⁶⁸Ge in the p3/2–f5/2–p1/2 shell model with pairing and quadrupole forces, spin 3

⁶⁸Ge is modelled as four protons and eight neutrons outside an inert ⁵⁶Ni core, in the finite basis of the orbits 1p3/2, 0f5/2 and 1p1/2 at ε = 0, 0.8 and 1.1 MeV. They interact only through isovector pairing of time-reversed states, with G = 0.3 MeV (so that a J = 0 pair in one orbit gains (j + ½)G), and the force −0.1 MeV·(r₁r₂/b²)² P₂(cos θ₁₂) between distinct nucleons, for oscillator orbitals of length b. Bound E, the lowest of the 4,968 levels with spin I = 3.

Bounds are rounded outwards (lower ones down, upper ones up). Gaps come from the printed numbers.

Diagonal elements of the interaction V, in MeV:
p3/2–p3/2, J = 0…3: −1.00, −0.08, 0.24, −0.08
p3/2–f5/2, J = 1…4: −0.35, 0.10, 0.20, −0.15 (T = 0) and −0.30, −0.01, 0.31, −0.08 (T = 1)
p3/2–p1/2, J = 1, 2: −0.41, −0.08 (T = 0) and 0.41, 0.08 (T = 1)
f5/2–f5/2, J = 0…5: −1.36, −0.30, −0.05, 0.19, 0.23, −0.17
f5/2–p1/2, J = 2, 3: 0.06, −0.28 (T = 0) and −0.06, 0.28 (T = 1)
p1/2–p1/2, J = 0, 1: −0.30, 0
Between J = 0 pairs in p3/2, f5/2, p1/2, V ≈ [−1.00, −0.83, −1.00; −0.83, −1.36, −1.00; −1.00, −1.00, −0.30].

Average over all determinants of protons (p3/2)⁴, neutrons (p3/2)⁴ (f5/2)⁴. Pair counts times means of the unrounded V, isospin 0 then 1, are 10·(−0.081) + 18·0.035 for p3/2–p3/2, 8·(−0.020) + 24·0.020 for p3/2–f5/2 and 6·0.033 for f5/2–f5/2. With Σε = 3.2, this centroid, taken without regard to spin, is 3.54.

H is the sum over 66 pairs of V + (ε₁ + ε₂)/11, whose lowest eigenvalues, with their (J, T), are at least −2.715 (0, 1), −0.928 (1, 0), −0.762 (1, 0), −0.654 (2, 0) and −0.620 (2, 1). So E ≥ 66·(−2.715) ≥ −179.19. By Yang's bound one pair state holds at most 12·14/(2·24) = 7/2 pairs, so filling the multiplets gives E ≥ (21/2)·(−2.715) + (21/2)·(−0.928) + (21/2)·(−0.762) + (35/2)·(−0.654) + 17·(−0.620) ≥ −68.24.

Minimizing ⟨H⟩ over two-body density matrices that obey necessary conditions gives a lower bound. Coupled to good angular momentum, the matrix has 63 entries, with ⟨I²⟩ = 12 (which fixes the spin only on average) and ⟨T²⟩ ≥ 6. D, Q and G require ⟨O†O⟩ ≥ 0 for O = aa, a†a† and a†a, and T1 and T2 require ⟨O†O + OO†⟩ ≥ 0 for a†a†a† and a†a†a, in blocks labelled by the rank and isospin of O. Where a row's optimum clearly violates a block not yet imposed, one is named. The last row gives up isospin averaging, to fix exactly Z = 4 valence protons.
conditions | blocks, largest size | E ≥ | gap | violated eigenvalue | time
D | 10, 5 | −110.46 | 2241% | G(1, 0): −8.8 | 30 ms
DQ | 20, 5 | −106.58 | 2161% | G(1, 0): −5.0 | 40 ms
DG | 22, 8 | −13.84 | 257% | Q(1, 0): −0.018 | 60 ms
DQG | 32, 8 | −13.67 | 253% | T1(1/2, 1/2): −0.46 | 80 ms
+T1 | 45, 22 | −7.47 | 126% | T2(1/2, 1/2): −0.12 | 0.1 s
+T2 | 60, 66 | −5.14 | 78% | – | 0.7 s
+sharp Z | 64, 130 | −4.00 | 55% | – | 10 s
From above, diagonalization (19,728 states, 5 s) gives −1.33. So −4.00 ≤ E ≤ −1.33 MeV, with the lower bound from the +sharp Z row, whose own certificate isn't printed. Gaps to that upper bound are shares of 4.87 MeV, the trial state's gain below the centroid.

In the trial state, the DQG certificate's squares make up its gap of 12.34 MeV (G 70%, Q 27%, D 3%). Of its 12 G blocks, these matter most. Listed, from unrounded values, are the lowest eigenvalue at the DQ optimum, the MeV lost if the block is dropped, its squares' value in the trial state, and the main transitions in its leading square (where that is well determined).
block | eigenvalue | loss | value | transitions
(1, 0) | −5.00 | 4.2 | 1.16 | 76% f5/2→p3/2, 11% p3/2→p3/2, 6% f5/2→f5/2
(3, 0) | −4.02 | 1.6 | 1.77 | 36% f5/2→f5/2, 21% p1/2→f5/2, 21% f5/2→p1/2
(2, 0) | −4.49 | 1.4 | 1.81 | 47% f5/2→p3/2, 15% p1/2→p3/2, 12% p3/2→p1/2
(1, 1) | −2.27 | 0.56 | 1.41 | 28% p1/2→p1/2, 28% f5/2→f5/2, 21% f5/2→p3/2
(0, 0) | 4.37 | 0.30 | 0.26 | –
(4, 0) | −2.36 | 0.26 | 0.45 | 86% f5/2→p3/2, 10% p3/2→f5/2, 4% f5/2→f5/2
(5, 0) | −1.30 | 0.26 | 0.58 | 100% f5/2→f5/2
(2, 1) | −1.16 | 0.074 | 1.20 | 36% p1/2→f5/2, 26% p3/2→p1/2, 17% p3/2→f5/2

The orbits' occupations (uncertified), and the number of pairs in the fullest J = 0 isotriplet:
optimum | p3/2 | f5/2 | p1/2 | pairs
DQ | 4.00 | 6.00 | 2.00 | 39.90
DQG | 4.01 | 6.01 | 1.98 | 3.96
+T1 | 5.15 | 5.91 | 0.94 | 3.74
+T2 | 5.50 | 5.69 | 0.81 | 3.05
diagonalization | 5.23 | 5.46 | 1.31 | 1.97

The lowest level of each of these spins, with the same H, has these two lower bounds and upper bound:
I | DQG | +T2, proton number fixed exactly | E ≤
0 | −14.07 | −4.74 | −3.81
1 | −14.01 | −4.62 | −1.25
2 | −13.88 | −4.38 | −2.61
3 | −13.67 | −4.00 | −1.33
4 | −13.37 | −3.47 | −1.35
5 | −12.93 | −2.79 | 0.05
6 | −12.29 | −1.93 | 0.43
These figures can't order I = 1, 2 or 3 against I = 0. Above the I = 0 level, I = 4 lies at 0.34 to 3.39, I = 5 lies at 1.02 to 4.79 and I = 6 lies at 1.88 to 5.17 MeV. A mixture of the I = 0 and 6 trial states has the same ⟨I²⟩ as I = 3 and an energy of at most −2.59, so no further positivity condition could lift that spin's bound above that energy.